Effective mass along ∇z from the ground state's density, in a body-centred tetragonal lattice with space group I4₁cd

In the infinite continuum, H = −∇² + (∇²√ρ)/√ρ has ground state √ρ, where

ρ = 1 + 0.4 C₁ + 0.5 C₂
C₁ = cos x cos y cos 2z
C₂ = sin 2x sin y cos z − sin x sin 2y sin z

The coordinates are the phases of the reciprocal basis vectors, in which ∇² = ∂x² + ∂y² + 0.25∂z². For small k along ∇z the lowest band is φ|k|². Bound φ = m/m*, which is also a mean-field condensate's superfluid fraction at this density.

Bounds are rounded outwards (lower ones down, upper ones up). Percentages come from the printed numbers.

For periodic u, the state √ρ exp(iκ(z + u)) has energy κ²J, where J = ⟨ρ|∇(z + u)|²⟩ is a mean over the cell. The best u is exact to order κ², so φ = min J/0.25. Subdividing the cell proves 0.37 ≤ ρ ≤ 1.63, so φ ≥ 0.37. By Cauchy–Schwarz, any conserved current also gives a lower bound. A uniform one gives φ ≥ 1/⟨1/ρ⟩ ≥ 0.90, and straight streamlines (Leggett) the mean of each line's harmonic mean, φ ≥ 0.90. At fixed z, ρ averages to 1, so no u(z) improves on φ ≤ 1.

Any u has a residual r = ∇·ρ∇(z + u), and correcting it would lower J by exactly ⟨r (−∇·ρ∇)⁻¹ r⟩. Replacing ρ there by its extremes puts the minimum between J − R/0.37 and J − R/1.63, where R = ⟨r (−∇²)⁻¹ r⟩. These 15 waves are needed, with −∇²f = tf:

wave | t | mean square
f₁ = cos x cos y sin 2z | 3 | 1/8
f₂ = sin 2x sin y sin z + sin x sin 2y cos z | 5.25 | 1/4
f₃ = cos x cos y cos 2z | 3 | 1/8
f₄ = sin 4z | 4 | 1/2
f₅ = cos 2x sin 2z − cos 2y sin 2z | 5 | 1/2
f₆ = sin 2x sin y cos z − sin x sin 2y sin z | 5.25 | 1/4
f₇ = sin 2x sin y cos 3z + sin x sin 2y sin 3z | 7.25 | 1/4
f₈ = cos 2x sin 4z + cos 2y sin 4z | 8 | 1/2
f₉ = cos 3x cos y cos 2z + cos x cos 3y cos 2z | 11 | 1/4
f₁₀ = cos 2x cos 2y sin 4z | 12 | 1/8
f₁₁ = sin 3x sin 2y sin z − sin 2x sin 3y cos z | 13.25 | 1/4
f₁₂ = sin 3x sin 2y sin 3z + sin 2x sin 3y cos 3z | 15.25 | 1/4
f₁₃ = cos 4x sin 2z − cos 4y sin 2z | 17 | 1/2
f₁₄ = cos 3x cos 3y cos 2z | 19 | 1/8
f₁₅ = cos 4x cos 2y sin 2z − cos 2x cos 4y sin 2z | 21 | 1/4

∇z·∇C₁ = −0.5 f₁ and ∇z·∇C₂ = −0.25 f₂. So u = 0 has r = −0.2 f₁ − 0.125 f₂ and R = 0.2²×(1/8)/3 + 0.125²×(1/4)/5.25 ≈ 0.002411, giving 0.9739 ≤ φ ≤ 0.9941. Next vary u in f₁ and f₂.

−∇·(C₁∇f₁) = (1/4) f₄ + (1/2) f₈ + (3/4) f₁₀
−∇·(C₂∇f₁) = −(3/16) f₆ + (5/16) f₇ + (11/16) f₁₁ + (13/16) f₁₂
−∇·(C₁∇f₂) = (15/32) f₆ + (19/32) f₇ − (31/32) f₁₁ + (35/32) f₁₂
−∇·(C₂∇f₂) = (3/8) f₃ + (5/16) f₅ − (11/8) f₉ − (17/16) f₁₃ + (19/8) f₁₄ + (21/16) f₁₅

With coefficients c₁ and c₂, J = 0.25 + 0.05 c₁ + 0.0625 c₂ + 0.375 c₁² + 1.3125 c₂². Near its minimum, u = −0.067 f₁ − 0.024 f₂ has J ≈ 0.247589 and
r = 0.001 f₁ + 0.001 f₂ + 0.0045 f₃ + 0.0067 f₄ + 0.00375 f₅ − 0.00178125 f₆ + 0.01616875 f₇ + 0.0134 f₈ − 0.0165 f₉ + 0.0201 f₁₀ + 0.01373125 f₁₁ + 0.03771875 f₁₂ − 0.01275 f₁₃ + 0.0285 f₁₄ + 0.01575 f₁₅.
Then R ≈ 7.87×10⁻⁵ (its largest parts being 30% from f₁₂, 14% from f₈ and 11% from f₇), so 0.98950 ≤ φ ≤ 0.99017. The best u has the symmetry of ∇z·∇ρ, and all such waves up to a cutoff give:

symmetrized waves in u | J/0.25 ≤ | φ ≥ | φ ≤ | width/(1 − φ) | time
9 with t ≤ 5.25 | 0.99033 | 0.98956 | 0.99016 | 6.0% | 18 ms
21 with t ≤ 11.25 | 0.99022 | 0.98971 | 0.99011 | 4.0% | 1 ms
48 with t ≤ 19.25 | 0.990040 | 0.989975 | 0.990026 | 0.51% | 14 ms
110 with t ≤ 35.25 | 0.9900175 | 0.9900065 | 0.9900151 | 0.086% | 15 ms
245 with t ≤ 59.25 | 0.99001303 | 0.99001244 | 0.99001290 | 0.0046% | 36 ms
476 with t ≤ 94 | 0.99001279 | 0.99001274 | 0.99001278 | 0.00040% | 0.1 s

So 1.01008797 ≤ m*/m ≤ 1.01008802. Second order in ρ − 1 gives 1 − 0.002411/0.25, which is provably too high, by about 3.4% of 1 − φ. Along ∇x, φ lies in [0.96162, 0.96164], so that direction is heavier.

Changing the modulation gives:

ρ | second order | certified φ
1 + 0.2 C₁ + 0.25 C₂ | 0.99759 | [0.99756, 0.99757]
1 + 0.5 C₂ | 0.99702 | [0.99693, 0.99694]
1 + 0.4 C₁ | 0.99333 | [0.99324, 0.99325]